Squares of differential operators for a quartic dispersion

(a) On the line, with p = −i d/dx, let H = p⁴ + (1/2)px²p + 3x⁴ − x². Enclose E₀, the infimum of ⟨H⟩.
(b) As in (a), with H = p⁴ + 3px²p + 3x⁴ − x².
(c) As in (a), with H = p⁴ + 6px²p + 3x⁴ − x².

Bounds are rounded outwards (lower ones down, upper ones up). Gaps and percentages come from the rounded numbers as printed.

(a) H is real, so take ψ real. Products are reduced by parts: ∫fψψ′ = −½∫f′ψ², ∫fψ′ψ″ = −½∫f′ψ′² and ∫fψψ″ = ∫(½f″ψ² − fψ′²).

The squares
  ‖ψ″ − (1/4)x²ψ + (3/4)ψ‖² = ⟨p⁴ + (1/2)px²p − (3/2)p² + (1/16)x⁴ − (3/8)x² + 1/16⟩
  (47/16)‖x²ψ − (17/47)ψ‖² = ⟨(47/16)x⁴ − (17/8)x² + 289/752⟩
  (3/2)‖ψ′ + xψ‖² = ⟨(3/2)p² + (3/2)x² − 3/2⟩
add up to ⟨H − 99/94⟩, so E₀ ≥ 99/94 > 1.053.

Mixing xψ′ into the squares does better:
  ‖ψ″ + (69/40)x²ψ + (79/40)xψ′ + (19/20)ψ‖² = ⟨p⁴ + (721/1600)px²p − (31/8)p² + (4761/1600)x⁴ − (11109/1600)x² + 1981/800⟩
  (39/1600)‖x²ψ + (29/39)xψ′ − (62/39)ψ‖² = ⟨(841/62400)px²p + (39/1600)x⁴ − (211/1600)x² + 217/2400⟩
  (7/195)‖xψ′ + (1/14)ψ‖² = ⟨(7/195)px²p − 1/420⟩
  (31/8)‖ψ′ + (194/155)xψ‖² = ⟨(31/8)p² + (9409/1550)x² − 97/20⟩
  (29/6200)‖xψ‖² = ⟨(29/6200)x²⟩
These add up to ⟨H − 16/7⟩, so E₀ ≥ 16/7 > 2.285.

The state e^(−2x²/3) has ⟨p⁴⟩ = 4/3, ⟨px²p⟩ = 3/4, ⟨x⁴⟩ = 27/64 and ⟨x²⟩ = 3/8, so E₀ ≤ 4/3 + 3/8 + 81/64 − 3/8 = 499/192 < 2.599.

The state (1 + x²/2)e^(−x²) has ⟨p⁴⟩ = 105/83, ⟨px²p⟩ = 273/332, ⟨x⁴⟩ = 537/1328 and ⟨x²⟩ = 127/332, so E₀ ≤ 105/83 + 273/664 + 1611/1328 − 127/332 = 3329/1328 < 2.507.

So 2.285 ≤ E₀ ≤ 2.507, a gap of 9.7% of the height above the least value of H's Weyl symbol (2.29). Numerically (uncertified) E₀ ≈ 2.4578. On the same scale the lower bounds 1.053 and 2.285 miss it by 61% and 7.5%, and the upper bounds 2.599 and 2.507 by 6.2% and 2.1%.

(b) The squares
  ‖ψ″ − (3/2)x²ψ + (6/5)ψ‖² = ⟨p⁴ + 3px²p − (12/5)p² + (9/4)x⁴ − (18/5)x² − 39/25⟩
  (3/4)‖x²ψ − (8/15)ψ‖² = ⟨(3/4)x⁴ − (4/5)x² + 16/75⟩
  (12/5)‖ψ′ + (7/6)xψ‖² = ⟨(12/5)p² + (49/15)x² − 14/5⟩
  (2/15)‖xψ‖² = ⟨(2/15)x²⟩
add up to ⟨H − 311/75⟩, so E₀ ≥ 311/75 > 4.1466.

Mixing xψ′ into the squares does better:
  ‖ψ″ + (173/100)x²ψ + (127/50)xψ′ + (61/50)ψ‖² = ⟨p⁴ + (7479/2500)px²p − (249/50)p² + (29929/10000)x⁴ − (44807/5000)x² + 1156/625⟩
  (71/10000)‖x²ψ + (58/71)xψ′ − (6/71)ψ‖² = ⟨(841/177500)px²p + (71/10000)x⁴ − (93/5000)x² + 24/44375⟩
  (13/3550)‖xψ′ + (6/13)ψ‖² = ⟨(13/3550)px²p − 21/23075⟩
  (249/50)‖ψ′ + (105/83)xψ‖² = ⟨(249/50)p² + (1323/166)x² − 63/10⟩
  (21/2075)‖xψ‖² = ⟨(21/2075)x²⟩
These add up to ⟨H − 2893/650⟩, so E₀ ≥ 2893/650 > 4.4507.

The state e^(−2x²/3) has ⟨p⁴⟩ = 4/3, ⟨px²p⟩ = 3/4, ⟨x⁴⟩ = 27/64 and ⟨x²⟩ = 3/8, so E₀ ≤ 4/3 + 9/4 + 81/64 − 3/8 = 859/192 < 4.4740.

So 4.4507 ≤ E₀ ≤ 4.4740, a gap of 0.77% of the height above the least value of H's Weyl symbol (3.04). Numerically (uncertified) E₀ ≈ 4.45837. On the same scale the lower bounds 4.1466 and 4.4507 miss it by 10% and 0.25%, and the upper by 0.51%.

(c) The squares
  ‖ψ″ − (43/25)x²ψ + (33/25)ψ‖² = ⟨p⁴ + (86/25)px²p − (66/25)p² + (1849/625)x⁴ − (2838/625)x² − 1061/625⟩
  (26/625)‖x²ψ − (31/26)ψ‖² = ⟨(26/625)x⁴ − (62/625)x² + 961/16250⟩
  (64/25)‖xψ′‖² = ⟨(64/25)px²p⟩
  (66/25)‖ψ′ + (7/6)xψ‖² = ⟨(66/25)p² + (539/150)x² − 77/25⟩
  (7/150)‖xψ‖² = ⟨(7/150)x²⟩
add up to ⟨H − 3067/650⟩, so E₀ ≥ 3067/650 > 4.718.

Mixing xψ′ into the squares does better:
  ‖ψ″ + (173/100)x²ψ + (307/100)xψ′ + (3/2)ψ‖² = ⟨p⁴ + (59649/10000)px²p − (607/100)p² + (29929/10000)x⁴ − (107433/10000)x² + 221/200⟩
  (71/10000)‖x²ψ + (89/71)xψ′ − (150/71)ψ‖² = ⟨(7921/710000)px²p + (71/10000)x⁴ − (567/10000)x² + 717/14200⟩
  (17/710)‖xψ′ + (49/85)ψ‖² = ⟨(17/710)px²p − 882/150875⟩
  (607/100)‖ψ′ + (771/607)xψ‖² = ⟨(607/100)p² + (594441/60700)x² − 771/100⟩
  (419/60700)‖xψ‖² = ⟨(419/60700)x²⟩
These add up to ⟨H − 55763/8500⟩, so E₀ ≥ 55763/8500 > 6.560.

The state e^(−2x²/3) has ⟨p⁴⟩ = 4/3, ⟨px²p⟩ = 3/4, ⟨x⁴⟩ = 27/64 and ⟨x²⟩ = 3/8, so E₀ ≤ 4/3 + 9/2 + 81/64 − 3/8 = 1291/192 < 6.724.

So 6.560 ≤ E₀ ≤ 6.724, a gap of 4.4% of the height above the least value of H's Weyl symbol (3.73). Numerically (uncertified) E₀ ≈ 6.6510. On the same scale the lower bounds 4.718 and 6.560 miss it by 52% and 2.4%, and the upper by 2.0%.